Ground-state conditions on ⟨ZZ⟩ for the transverse-field Ising antiferromagnet on the ruby lattice, J = (1, 1), h = 2.5

Spins 1/2 with Pauli matrices X, Y, Z sit on the infinite ruby lattice (3.4.6.4). Its 2D cell has six sites (A1 to A6), and A4(0,1) is A4 shifted by (0,1) cells. Each cell's twelve bonds form two symmetry classes:
class 1, J₁ = 1: A1–A3, A1–A6, A2–A4, A2–A5, A3–A6, A4–A5 (making triangles)
class 2, J₂ = 1: A1–A2, A1–A4(0,1), A2–A3(−1,0), A3–A5(0,1), A4–A6(−1,0), A5–A6 (making hexagons)
H = Σ J ZᵢZⱼ − h Σ Xᵢ counts each bond once, with h = 2.5. Bound z₂, the mean of ⟨ZZ⟩ over the class-2 bonds, from both sides, for every periodic state that has the least energy per site, e.

Bounds and ranges are rounded outwards (lower ends down, upper ends up). Widths and percentages come from the printed numbers.

Let z₁, z₂ be the means of ⟨ZZ⟩ over each class and x that of ⟨X⟩ over the sites. Then e = z₁ + z₂ − 2.5 x. A ground state is stationary, ⟨[H, O]⟩ = 0 for any local O. It is also stable, ⟨P†[H, P]⟩ ≥ 0, as no local operator P can lower its energy (Bratteli–Kishimoto–Robinson). Both conditions are linear in the state, so they survive averaging over symmetries.

Call A1 site 0 and its neighbours A3, A6, A2, A4(0,1) sites 1 to 4. Then
  [H, Z₀]/2i = 2.5 Y₀
  [H, Y₀]/2i = −2.5 Z₀ − X₀Z₁ − X₀Z₂ − X₀Z₃ − X₀Z₄
For P = aZ₀ + ibY₀, stability reads a²(2.5 x) + 2ab(2.5) + b²(2.5 x − 2z₁ − 2z₂) ≥ 0 for all real a and b. So x > 0 and, since |⟨ZZ⟩| ≤ 1, the determinant gives 2.5 x² + 4x ≥ 2.5. That alone proves x ≥ 0.480.
Stationarity of Y₀Z₁, with equivalent strings merged, is
  −x + 2.5 ⟨Y₀Y₁⟩ − 2.5 z₁ − ⟨X₀Z₁Z₂⟩ − ⟨X₀Z₁Z₃⟩ − ⟨X₀Z₁Z₄⟩ = 0.

Any state bounds e from above. These repeat a unit along the given cell vectors, perhaps with commuting or disjoint gates on top, so that interval arithmetic can evaluate them on the infinite lattice.
optimized unit | repeated by | e ≤
18 unentangled spins | (1,1) (1,−2) | −2.5289
twelve spins with 24 commuting gates exp(−iθSᶻSᶻ), one a bond, in local axes | (1,0) (1,−2) | −2.6708
one 16-site and one 8-site cluster | (2,−2) (1,1) | −2.6396
one 12-site cluster joined by three 4-site gates | (1,0) (1,−2) | −2.6853

The matrix ⟨P†Q⟩ over any list of operators is positive semidefinite in every state. A ground state averaged over symmetries keeps its energy, so entries can be equated under translations and 12 point operations, and many vanish or coincide by spin symmetries and time reversal. Optimizing over the remaining entries, or moments, is a semidefinite program, whose dual certificate is verified in interval arithmetic. The list is centred on A1, with 1 included, and reach is the sum of an operator's sites' distances from the centre, in bonds. This positivity uses X, Y, Z to reach 3 (75); H's own bond strings to reach 4 (18); other Pauli strings on bonds to reach 2 (40); products of spins two steps apart to reach 2 (117). Stability uses X, Y, Z to reach 2 (39); bond strings to reach 2 (45). The equations come from those short products O of two listed operators whose commutator needs no new moment. Each row minimizes and maximizes z₂, and also e where no trial energy is assumed.
row | constraints | moments | equations | z₂ | width, of the possible 2 | e | seconds for z₂
1 | positivity, and e at most the unentangled state's | 1170 | 0 | −0.620 to 0.048 | 33% | ≥ −2.6979 | 2
2 | positivity, and e at most the best trial state's | 1170 | 0 | −0.348 to −0.161 | 9.4% | ≥ −2.6979 | 2
3 | positivity and stationarity, with no trial state | 1170 | 32 | −0.732 to 0.747 | 74% | −2.6976 to 2.8285 | 2
4 | row 3, and stability for P on one site | 1170 | 32 | −0.417 to −0.138 | 14% | −2.6976 to −2.5148 | 3
5 | row 3, and stability for sums of one-site operators | 1187 | 40 | −0.347 to −0.199 | 7.4% | −2.6976 to −2.6286 | 3
6 | row 5, with bond strings in those sums | 1464 | 121 | −0.270 to −0.214 | 2.8% | −2.6976 to −2.6857 | 5
7 | row 6 without stationarity | 1464 | 0 | −0.292 to −0.207 | 4.3% | −2.6979 to −2.6846 | 3
8 | row 6, and e at most the best trial state's | 1464 | 121 | −0.270 to −0.214 | 2.8% | ≥ −2.6976 | 5
9 | row 8 with longer lists | 3338 | 278 | −0.249 to −0.221 | 1.4% | ≥ −2.6961 | 49

Row 9 takes other Pauli strings on bonds to reach 3 (120); three-spin products to reach 2 (162) for positivity and X, Y, Z to reach 3 (75) for stability. The trial energy alone (row 2) leaves a window of 0.187, stability and stationarity alone (row 6) leave 0.056, and together (row 8) they leave 0.056. With no wavefunction at all, the conditions prove e ≤ −2.6857, which beats every trial state here.

The rows' certificates aren't printed. Row 9 gives the best lower bound on e, and row 6 the best upper one. So −2.6961 ≤ e ≤ −2.6857, which is 0.1568 to 0.1672 below the unentangled state's −2.5289. Diagonalizing 12 sites with periods (1,0) (1,−2) gives an uncertified −2.6825, which the upper bound rules out for the infinite lattice.
The result is −0.249 ≤ z₂ ≤ −0.221, from row 9. The unentangled state has −0.218, which is ruled out, and the best trial state has −0.206, which is ruled out. Row 8 also bounds other symmetry-averaged means:
mean | proved range
z₁ | −0.176 to −0.157
x | 0.897 to 0.927
ZZ on A1–A5 (2 steps apart) | 0.078 to 0.114
ZZ on A1–A4 (2 steps apart) | 0.021 to 0.081
ZZ on A1–A5(1,0) (3 steps apart) | −0.142 to 0.034
ZZ on A1–A5(−1,1) (3 steps apart) | −0.144 to −0.003

At other fields, row 6 needs no trial state to give:
h | z₂ | e | width of e's range, relative to its lower end
1 | −0.824 to −0.323 | −1.5732 to −1.2993 | 17%
1.5 | −0.643 to −0.310 | −1.8753 to −1.7576 | 6.3%
2 | −0.440 to −0.260 | −2.2582 to −2.2172 | 1.8%
3 | −0.196 to −0.178 | −3.1625 to −3.1588 | 0.12%
3.5 | −0.159 to −0.151 | −3.6387 to −3.6372 | 0.041%
4.5 | −0.118 to −0.116 | −4.6079 to −4.6074 | 0.011%